Coupled CH₃ and CD₃ tops in dimethyl telluride

In dimethyl telluride (SMILES C[Te]C), top 1 is a CH₃ on Te and top 2 a CD₃ on Te. Let φᵢ be top i's angle from the potential's minimum, right-handed about the bond that points out to it. With pᵢ = −i∂/∂φᵢ, yᵢ = 1 − cos 3φᵢ and sᵢ = sin 3φᵢ, the model on the torus is, in cm⁻¹,

H = 5.37p₁² + 2.84p₂² − 0.1p₁p₂ + 172y₁ + 172y₂ + y₁y₂ + 10s₁s₂.

The potential was fitted to MP2/def2-TZVPP energies of relaxed structures (rms error 2 cm⁻¹), and the kinetic terms come from the moments of inertia; the rounded numbers define H. Each pᵢ is conserved modulo 3. Let E(σ₁,σ₂) be the lowest level with pᵢ ≡ σᵢ, and bound E(0,0), E(1,0), E(0,1), E(1,1) and E(1,−1) well enough to order them. All claims are about this model, not about experiment.

Bounds, including derived ones and the separated tops' levels, are rounded outwards (lower ones down, upper ones up), unless marked ≈. The percentage comes from the printed numbers.

First separate the tops, using −0.1p₁p₂ ≥ −0.05(p₁² + p₂²), y₁y₂ ≥ 0 and 10s₁s₂ ≥ −5(s₁² + s₂²). Then H ≥ h₁ + h₂, with h₁ = 5.32p₁² + 172y₁ − 5s₁² and h₂ = 2.79p₂² + 172y₂ − 5s₂². Plane waves with a bounded tail give their two lowest levels from below: h₁ has 59.593 and 172.978 for σ = 0, and 59.614 and 172.334 for σ = ±1; h₂ has 43.735 and 128.186 for σ = 0, and 43.735 and 128.171 for σ = ±1. The sum of the two tops' lowest levels bounds a sector's lowest level. The smaller sum with one top excited, β, bounds its next level.

sector | separable bound | β
(0,0) | 103.328 | 187.779
(1,0) | 103.349 | 187.8
(0,1) | 103.328 | 187.764
(1,1) | 103.349 | 187.785
(1,−1) | 103.349 | 187.785

Against the upper bound E(0,0) ≤ 106.472387 found below, this is 3.14 too low (2.9% of E(0,0), in 400 ms), whereas the product state closest to the last Ritz vector below gives E(0,0) ≤ 106.520, 0.048 higher. Switching on one coupling at a time (uncertified), −0.1p₁p₂ moves the level by −0.0020 and leaves a slack of 0.65; y₁y₂ moves the level by 0.026 and leaves a slack of 0.027; 10s₁s₂ moves the level by −0.030 and leaves a slack of 2.5.

In waves with pᵢ = σᵢ + 3kᵢ, the diagonal is the kinetic energy plus 345, and the elements for a step in (p₁, p₂) are −86.5 for ±(3, 0), −86.5 for ±(0, 3), −2.25 for ±(3, 3) and 2.75 for ±(3, −3). Keep |kᵢ| ≤ M. The Ritz vector's mean and variance, evaluated exactly, go into Temple's inequality with β. In the table it first beats the separable bound at M = 3, where it is 106.5501 − 42.127/(187.779 − 106.5501) ≈ 106.031 for E(0,0). Differences between sectors are taken before the levels' bounds are rounded.

M | E(0,0) | E(1,0) − E(0,0) | E(0,1) − E(0,0) | E(1,1) − E(1,−1) | time
1 | [15, 135] | [−127, 122] | [−123, 121] | [−135, 135] | 9 ms
2 | [98.8, 108.7] | [−11, 11] | [−11, 11] | [−13, 13] | 20 ms
3 | [106.03, 106.56] | [−0.6, 0.6] | [−0.7, 0.6] | [−0.9, 0.9] | 30 ms
4 | [106.460, 106.474] | [0.006, 0.035] | [−0.023, 0.015] | [−0.026, 0.026] | 50 ms
5 | [106.47223, 106.47240] | [0.02106, 0.02140] | [−0.00003, 0.00053] | [−0.00040, 0.00040] | 80 ms
6 | [106.472385, 106.472387] | [0.021233, 0.021236] | [0.0003358, 0.0003402] | [−3.3×10⁻⁶, 3.2×10⁻⁶] | 100 ms
7 | [106.472386, 106.472387] | [0.021234, 0.021235] | [0.00033890, 0.00033893] | [−4.9×10⁻⁸, −1.9×10⁻⁸] | 200 ms
8 | [106.472386, 106.472387] | [0.021234, 0.021235] | [0.00033891, 0.00033892] | [−3.3943×10⁻⁸, −3.3860×10⁻⁸] | 200 ms
9 | [106.472386, 106.472387] | [0.021234, 0.021235] | [0.00033891, 0.00033892] | [−3.3902×10⁻⁸, −3.3901×10⁻⁸] | 300 ms

The sign of E(1,0) − E(0,0) is fixed at M = 4, the sign of E(0,1) − E(0,0) is fixed at M = 6 and the sign of E(1,1) − E(1,−1) is fixed at M = 7. The last row's bounds also put E(1,0) − E(0,1) in [0.020895, 0.020896] and E(1,1) − E(1,0) in [0.00033890, 0.00033891], so the order in dimethyl telluride is E(0,0) < E(0,1) < E(1,0) < E(1,1) < E(1,−1). The splitting E(1,0) − E(0,0) is 636.57 to 636.61 MHz. For independent tops the splittings would add; here the mean of E(1,±1) departs from that by an amount in [4.31×10⁻¹⁰, 4.33×10⁻¹⁰]. Alone, and uncertified, −0.1p₁p₂ would make E(1,1) − E(1,−1) equal to −3.5×10⁻⁸, and 10s₁s₂ to −2.5×10⁻¹¹.

Gaps and ratios use the printed bounds unless stated. Intermediate decimals and uncertified values are each rounded from full precision. The conclusions use the row M = 9.